Spin-1 Ising chain, with J₁, J₂ and D

An infinite chain has spins S = 0 or ±1. The energy is the sum over i of w = J₁Sᵢ₋₁Sᵢ + J₂Sᵢ₋₂Sᵢ + DSᵢ². Bound the least energy per site, E₀, over all sequences, for (J₁, J₂, D) = (−2, 1, 1), (−3, 2, 1) and (3, 1, 2).

A sequence is a walk v → v′ on 9 states, the last two symbols, and w(x) is the cost of appending x. For any function u, u(v′) − u(v) telescopes, so E₀ ≥ min [w + u(v′) − u(v)] over all steps. Any cycle's mean cost is an upper bound, and the best u reaches the minimum mean cycle.

For (−2, 1, 1), no step is cheaper than appending − to +−, so E₀ ≥ −2 − 1 + 1 = −2. Let fₖ(v) = min [w + fₖ₋₁(v′)], with f₀ = 0, be the least cost of k steps from v.

v | w(+) | w(0) | w(−) | f₁ | f₂ | f₃ | f₄
++ | 0 | 0 | 2 | 0 | 0 | −1 | −1
+0 | 2 | 0 | 0 | 0 | −1 | −1 | −1
+− | 4 | 0 | −2 | −2 | −2 | −2 | −3
0+ | −1 | 0 | 3 | −1 | −1 | −1 | −2
00 | 1 | 0 | 1 | 0 | 0 | 0 | 0
0− | 3 | 0 | −1 | −1 | −1 | −1 | −2
−+ | −2 | 0 | 4 | −2 | −2 | −2 | −3
−0 | 0 | 0 | 2 | 0 | −1 | −1 | −1
−− | 2 | 0 | 0 | 0 | 0 | −1 | −1

Cutting the walk into free pieces of k steps gives E₀ ≥ min fₖ/k = −2, −1, −2/3, −3/4. Karp's algorithm finds the cycle (++0−−0), which gives E₀ ≤ −1/3, leaving gaps of 38%, 15%, 7.7%, 9.6%. Gaps are relative to the full range of the energy per site, from the minimum to the maximum mean cycle, 13/3. Take u = min [fₖ + (1/3)k] over k = 0 to 4. Then no excess Δ = w + u(v′) − u(v) + 1/3 is negative:

v | u | Δ(+) | Δ(0) | Δ(−)
++ | 0 | 1/3 | 0 | 2/3
+0 | −1/3 | 2 | 2/3 | 0
+− | −5/3 | 13/3 | 5/3 | 0
0+ | −2/3 | 0 | 2/3 | 7/3
00 | 0 | 2/3 | 1/3 | 2/3
0− | −2/3 | 7/3 | 2/3 | 0
−+ | −5/3 | 0 | 5/3 | 13/3
−0 | −1/3 | 0 | 2/3 | 2
−− | 0 | 2/3 | 0 | 1/3

Δ vanishes along −0 → 0+ → ++ → +0 → 0− → −− → −0, which repeats (++0−−0), so E₀ = (J₁ − J₂ + 2D)/3 = −1/3. No other cycle ties. A cheapest fault, …(++0−−0) +++0−−0 (++0−−0)…, pays 1/3 on ++ → ++. Now vary D alone. As E₀ is concave, certificates at the crossings and limits (not shown) prove the whole table.

a ground state | E₀ | range
(+) | D − 1 | D ≤ 0
(++0−−0) | (2D − 3)/3 | 0 ≤ D ≤ 3/2
(0) | 0 | D ≥ 3/2

For (−3, 2, 1), no step is cheaper than appending − to +−, so E₀ ≥ −3 − 2 + 1 = −4.

v | w(+) | w(0) | w(−) | f₁ | f₂ | f₃ | f₄
++ | 0 | 0 | 2 | 0 | −2 | −3 | −4
+0 | 3 | 0 | −1 | −1 | −3 | −3 | −5
+− | 6 | 0 | −4 | −4 | −4 | −6 | −7
0+ | −2 | 0 | 4 | −2 | −2 | −4 | −5
00 | 1 | 0 | 1 | 0 | −1 | −1 | −3
0− | 4 | 0 | −2 | −2 | −2 | −4 | −5
−+ | −4 | 0 | 6 | −4 | −4 | −6 | −7
−0 | −1 | 0 | 3 | −1 | −3 | −3 | −5
−− | 2 | 0 | 0 | 0 | −2 | −3 | −4

So E₀ ≥ min fₖ/k = −4, −2, −2, −7/4. Karp's algorithm finds the cycle (++−−), which gives E₀ ≤ −1, leaving gaps of 43%, 14%, 14%, 11%. Gaps are relative to the full range, 7. Take u = min [fₖ + k] over k = 0 to 4. Then no excess Δ = w + u(v′) − u(v) + 1 is negative:

v | u | Δ(+) | Δ(0) | Δ(−)
++ | 0 | 1 | 0 | 0
+0 | −1 | 4 | 2 | 0
+− | −3 | 7 | 3 | 0
0+ | −1 | 0 | 1 | 3
00 | 0 | 1 | 1 | 1
0− | −1 | 3 | 1 | 0
−+ | −3 | 0 | 3 | 7
−0 | −1 | 0 | 2 | 4
−− | 0 | 0 | 0 | 1

Δ vanishes along −− → −+ → ++ → +− → −−, which repeats (++−−), so E₀ = D − J₂ = −1. Other cycles, such as (++0−−) and (++−−0), have no excess either. In all, 10 steps on 8 states lie on such cycles. The largest eigenvalue of their adjacency matrix is the root 1.3247 of x³ − x − 1, whose logarithm, 0.281, is the residual entropy per site. Now vary J₂ alone.

a ground state | E₀ | range
(+) | J₂ − 2 | J₂ ≤ 5/4
(++0−−0) | (−1 − J₂)/3 | 5/4 ≤ J₂ ≤ 2
(++−−) | 1 − J₂ | J₂ ≥ 2

For (3, 1, 2), no step is cheaper than appending − to ++, so E₀ ≥ −3 − 1 + 2 = −2.

v | w(+) | w(0) | w(−) | f₁ | f₂ | f₃ | f₄
++ | 6 | 0 | −2 | −2 | −2 | −2 | −2
+0 | 3 | 0 | 1 | 0 | 0 | 0 | 0
+− | 0 | 0 | 4 | 0 | 0 | 0 | 0
0+ | 5 | 0 | −1 | −1 | −1 | −1 | −1
00 | 2 | 0 | 2 | 0 | 0 | 0 | 0
0− | −1 | 0 | 5 | −1 | −1 | −1 | −1
−+ | 4 | 0 | 0 | 0 | 0 | 0 | 0
−0 | 1 | 0 | 3 | 0 | 0 | 0 | 0
−− | −2 | 0 | 6 | −2 | −2 | −2 | −2

So E₀ ≥ min fₖ/k = −2, −1, −2/3, −1/2. Karp's algorithm finds the cycle (0), which gives E₀ ≤ 0, leaving gaps of 33%, 17%, 11%, 8.3%. Gaps are relative to the full range, 6. Take u = min [fₖ] over k = 0 to 4. Then no excess Δ = w + u(v′) − u(v) is negative:

v | u | Δ(+) | Δ(0) | Δ(−)
++ | −2 | 6 | 2 | 0
+0 | 0 | 2 | 0 | 0
+− | 0 | 0 | 0 | 2
0+ | −1 | 4 | 1 | 0
00 | 0 | 1 | 0 | 1
0− | −1 | 0 | 1 | 4
−+ | 0 | 2 | 0 | 0
−0 | 0 | 0 | 0 | 2
−− | −2 | 0 | 2 | 6

Δ vanishes along 00 → 00, which repeats (0), so E₀ = 0. Other cycles, such as (+−), (+0−) and (+−0), have no excess either. In all, 9 steps on 7 states lie on such cycles. The largest eigenvalue of their adjacency matrix is the root 1.4656 of x³ − x² − 1, whose logarithm, 0.382, is the residual entropy per site. Now vary J₂ alone.

a ground state | E₀ | range
(+−) | J₂ − 1 | J₂ ≤ 1
(+0−) | (1 − J₂)/3 | 1 ≤ J₂ ≤ 5/2
(++−−) | 2 − J₂ | J₂ ≥ 5/2